Grand potential of free fermions on the honeycomb lattice with third neighbours at T = 1/2

The infinite honeycomb lattice with third neighbours has sites A and B in each cell (r₁,r₂). With a bare letter meaning cell 0, the bonds of type 1 are the translates of A–B, A–B(−1,0) and A–B(0,−1); those of type 2 are the translates of A–B(−1,−1), A–B(−1,1) and A–B(1,−1). Spinless fermions hop with the one-particle matrix h, whose elements are −2 on type 1 and −1 on type 2, with site energies 2 on A and 0 on B measured from the chemical potential. With Boltzmann's constant 1, bound W = 1/2 − T ln 2 − Ω, where Ω is the grand potential per site.

Bounds are rounded outwards (lower ones down, upper ones up), and the gaps between them come from the printed numbers.

Over h's eigenvalues ε, Ω = ⟨ε⟩/2 − T⟨ln 2cosh(ε/2T)⟩. So W is the mean of g(x) = (1/2) ln cosh(√x) over the spectrum of x = h². As a sum of T ln(1 + x/ν²) over Matsubara frequencies ν, g has derivatives of alternating sign. The absolute entries of h map the site weights (7, 6) to (68, 63), at most 21/2 times as much, so x ≤ 441/4.

Summing the squares in a row of hᵏ gives the diagonal of h²ᵏ.
At A, h²: 4×2² + 3×1² = 19; h⁴: 19² + 6×8² + 3×4² + 9×2² + 6×1² = 835; h⁶: 3×88² + 68² + 3×57² + 12×32² + 6×14² + 6×8² + 3×6² + 12×4² + 3×2² + 6×1² = 51769; h⁸: 835² + 6×552² + 3×336² + 6×252² + 3×220² + 6×172² + 6×128² + 6×56² + 12×52² + 9×24² + 6×16² + 3×8² + 6×6² + 18×4² + 6×1² = 3724855.
At B, h²: 3×2² + 3×1² = 15; h⁴: 15² + 6×8² + 3×4² + 9×2² + 6×1² = 699; h⁶: 3×88² + 3×57² + 6×32² + 30² + 6×16² + 6×14² + 3×6² + 12×4² + 9×2² + 6×1² = 43077; h⁸: 699² + 6×488² + 3×336² + 6×236² + 3×220² + 6×164² + 6×128² + 6×56² + 12×52² + 9×24² + 6×16² + 3×8² + 6×6² + 18×4² + 6×1² = 3053895.

For k = 0, 1, …, the moments mₖ = ⟨xᵏ⟩ begin 1, 17, 767, 47423, 3389375, 263359007, 21604813937, 1839970350305. The means of (441/4 − x)xᵏ begin 373/4, 4429/4, 148555/4, 7356043/4, 441278347/4, 29722066339/4.

A Gauss, Radau or Lobatto rule replaces the spectrum by a few weighted nodes with the same moments up to order K, fixing none, one or both ends of x's range as nodes. The others are the roots of a polynomial that is orthogonal under the weight which vanishes at those ends. The rule integrates a Hermite interpolant of g, whose remainder has one sign, so rules with a node at 0 give lower bounds and the others upper bounds.
K = 1: Lobatto gives (373/441) g(0) + (68/441) g(441/4), so W ≥ 0.756.
   Gauss gives g(17), so W ≤ 1.716.
K = 2: Radau gives (478/767) g(0) + (289/767) g(767/17), so W ≥ 1.134.
   Radau gives 0.9479 g(4429/373) + 0.05211 g(441/4) ≈ 1.3051 + 0.2555, so W ≤ 1.561.
K = 3: Lobatto gives 0.54638 g(0) + 0.43035 g(33.541) + 0.023270 g(441/4) ≈ 0 + 1.097 + 0.114, so W ≥ 1.211.
   Gauss, from the roots of 239x² − 17192x + 108951, gives 0.8276 g(7.023) + 0.1724 g(64.91) ≈ 0.812 + 0.635, so W ≤ 1.447.
K = 4: Radau, from the roots of 36317x² − 3540989x + 58451616, gives 0.4467 g(0) + 0.45671 g(21.053) + 0.09660 g(76.45) ≈ 0 + 0.8895 + 0.3888, so W ≥ 1.278.
   Radau, from the roots of x² − 58.272x + 293.65, gives 0.7717 g(5.572) + 0.21667 g(52.700) + 0.01162 g(441/4) ≈ 0.6468 + 0.7114 + 0.0570, so W ≤ 1.416.

Gaps are relative to the last row's midpoint, W ≈ 1.35, and some odd K are skipped.
K | W ≥ | W ≤ | gap/W
5 | 1.301 | 1.388 | 6.4%
6 | 1.323 | 1.378 | 4.1%
7 | 1.330 | 1.366 | 2.7%
8 | 1.338 | 1.362 | 1.8%
10 | 1.343 | 1.354 | 0.81%
12 | 1.3454 | 1.3501 | 0.35%
14 | 1.3462 | 1.3484 | 0.16%
16 | 1.34668 | 1.34768 | 0.074%
18 | 1.34690 | 1.34739 | 0.036%
20 | 1.34702 | 1.34726 | 0.018%
These rules and 20 exact moments took 0.2 s. The high-temperature series begins 17/4 − 767/24 + 47423/90 − 11523875/1008 ≈ −10933, with growing terms. At K = 8, knowing only x ≤ 441/2 gives W ≤ 1.364, and having no ceiling W ≤ 1.366, which multiply the gap by 1.1 and 1.2.

Now reverse the hopping's sign on the A–B(−1,0) bonds.
At A, h²: 4×2² + 3×1² = 19; h⁴: 19² + 3×4² + 9×2² + 6×1² = 451; h⁶: 68² + 3×40² + 3×25² + 6×8² + 3×6² + 12×4² + 9×2² + 6×1² = 12025.
At B, h²: 3×2² + 3×1² = 15; h⁴: 15² + 3×4² + 9×2² + 6×1² = 315; h⁶: 3×40² + 30² + 3×25² + 3×6² + 12×4² + 15×2² + 6×1² = 7941.
The moments become 1, 17, 383, 9983, 282047, 8365727, …, first differing at m₂. With the same K for both models, it takes K = 3 to prove that this lowers Ω, by W ≥ 1.547 against the old bound, W ≤ 1.447.